Quantum bond vibrations in the dication of coronene, C₂₄H₁₂²⁺

In a Su–Schrieffer–Heeger model without Coulomb terms, 22 π electrons in all, each of spin ½, move on 24 carbon atoms, bonded along 1–2–3–4–5–6–7–8–9–10–11–12–13–14–15–16–17–18–19–20–21–22–23–24–15, 1–18, 3–20, 6–21, 9–22, 12–23, 19–24. The one-electron matrix h has −t on each of the 30 bonds, and each t is the coordinate of its own untruncated oscillator, with the potential (t − 1)²/κ and the quantum ω. In units of an unstrained bond's hopping, κ = 0.5 and ω = 0.1. Enclose the ground energy E, counted from the free oscillators' zero-point energy.

Bounds are rounded outwards (lower ones down, upper ones up), and both terms of a bond's energy are rounded so as to lower it. The tables' gaps come from the printed numbers.

At t = 1, det(x + h) = (x − 1)³(x + 1)³(x³ − 4x − 2)²(x³ − 4x + 2)²(x³ + 3x² − x − 5)(x³ − 3x² − x + 5). The occupied Hückel levels are −2.675, −2.214, −2.214, −1.675, −1.675, −1.539, −1.214, −1.000, −1.000, −1.000, −0.539, which before rounding give −33.493. A Lewis structure that doubles 1–2, 3–20, 4–5, 6–21, 7–8, 9–22, 10–11, 12–23, 13–14, 15–24, 16–17, at t = 1.5, gives E ≤ −11·2.5 = −27.5.

At any geometry the electrons' energy is at least −tr|X| − 2μ, with X = h − μ, and tr|X| ≤ tr(A + XA⁻¹X)/2 for every matrix A > 0. That is quadratic in the t's, so H lies above a set of softened harmonic oscillators. For μ = 0 and a diagonal A, each atom adds −A/2. A bond gains −ct², with c the mean of 1/A on its two atoms, and its ground energy is −c/(1 − κc) + (ω/2)(√(1 − κc) − 1).
A = 2.1, as in McClelland's bound, gives E ≥ −24·1.05 − 30(0.625 + 0.0064) = −44.142. Better, take A = 1.9 on the twelve atoms with two bonds and 2.3 on the twelve atoms with three bonds:
six bonds of type 2–2: c = 10/19, 1 − κc = 14/19, energy −0.7143 − 0.0071
twelve bonds of type 2–3: c = 210/437, 1 − κc = 332/437, energy −0.6326 − 0.0065
twelve bonds of type 3–3: c = 10/23, 1 − κc = 18/23, energy −0.5556 − 0.0058
So E ≥ −(12·1.9 + 12·2.3)/2 − 6·0.7214 − 12·0.6391 − 12·0.5614 = −43.9344.

From above, relaxing the bonds to t = 1 + κp, with p the bond order, moves the levels to −3.39, −2.82, −2.82, −2.15, −2.15, −2.00, −1.51, −1.37, −1.30, −1.27, −0.77, at an elastic cost of 4.822. From the unrounded levels, that determinant gives E ≤ −38.297, and mixing in states with one phonon and one electron–hole pair gives E ≤ −38.389 (0.1 s). The unrounded levels' HOMO–LUMO gap goes from 0 to 0.124. The tables give upper minus lower bound relative to the upper bound's gain over Hückel, here 4.896. The choice A = |X|, with μ at the Fermi level, makes the inequality exact at one geometry. At the relaxed one its diagonal is 1.67, 1.71, 2.02, 1.71, 1.71, 2.02, 1.71, 1.67, 2.05, 1.67, 1.71, 2.02, 1.71, 1.71, 2.02, 1.71, 1.67, 2.05, 2.00, 2.00, 2.00, 2.00, 2.00, 2.00. The first two rows are worked above, and the last bound is a separate certificate with a full matrix A.
A | E ≥ | gap
a number | −44.142 | 118%
by number of bonds | −43.9344 | 113%
|X| with every t ≈ 1.28 | no bound: A is singular | undefined
|X| at the relaxed geometry | no bound: the oscillators are unstable | undefined
optimized (30 ms) | −38.887 | 10%

The optimized A leaves frequencies of 0.51 to 0.86 times ω. Against the determinant it loses 0.590, 27% of that in the potential's minimum and 73% in zero-point energy, while the phonon admixture gains 0.092. Uncertified:
bonds | relaxed t | mean t in the lower bound
1–2, 7–8, 10–11, 16–17 | 1.31 | 1.35
1–18, 8–9, 9–10, 17–18 | 1.27 | 1.27
2–3, 6–7, 11–12, 15–16 | 1.32 | 1.27
3–4, 5–6, 12–13, 14–15 | 1.21 | 1.27
3–20, 6–21, 12–23, 15–24 | 1.23 | 1.24
4–5, 13–14 | 1.41 | 1.35
9–22, 18–19 | 1.27 | 1.24
19–20, 19–24, 21–22, 22–23 | 1.26 | 1.27
20–21, 23–24 | 1.29 | 1.27

one change | range of relaxed t | E ≥, relaxed A | E ≥, optimized A | E ≤ | gap
ω = 0.03 | as above | unstable | −38.552 | −38.328 | 4.6%
ω = 0.3 | as above | unstable | −39.630 | −38.530 | 22%
ω = 0.5 | as above | unstable | −40.265 | −38.643 | 31%
ω = 1 | as above | unstable | −41.660 | −38.860 | 52%
κ = 0.1 | 1.05 to 1.08 | unstable | −34.658 | −34.475 | 19%
κ = 0.2 | 1.09 to 1.16 | unstable | −35.732 | −35.455 | 14%
κ = 0.3 | 1.13 to 1.24 | unstable | −36.791 | −36.434 | 12%
κ = 1.2 | 1.45 to 2.03 | unstable | −46.167 | −45.239 | 7.9%
κ = 1.5 | 1.54 to 2.31 | unstable | −49.305 | −48.182 | 7.6%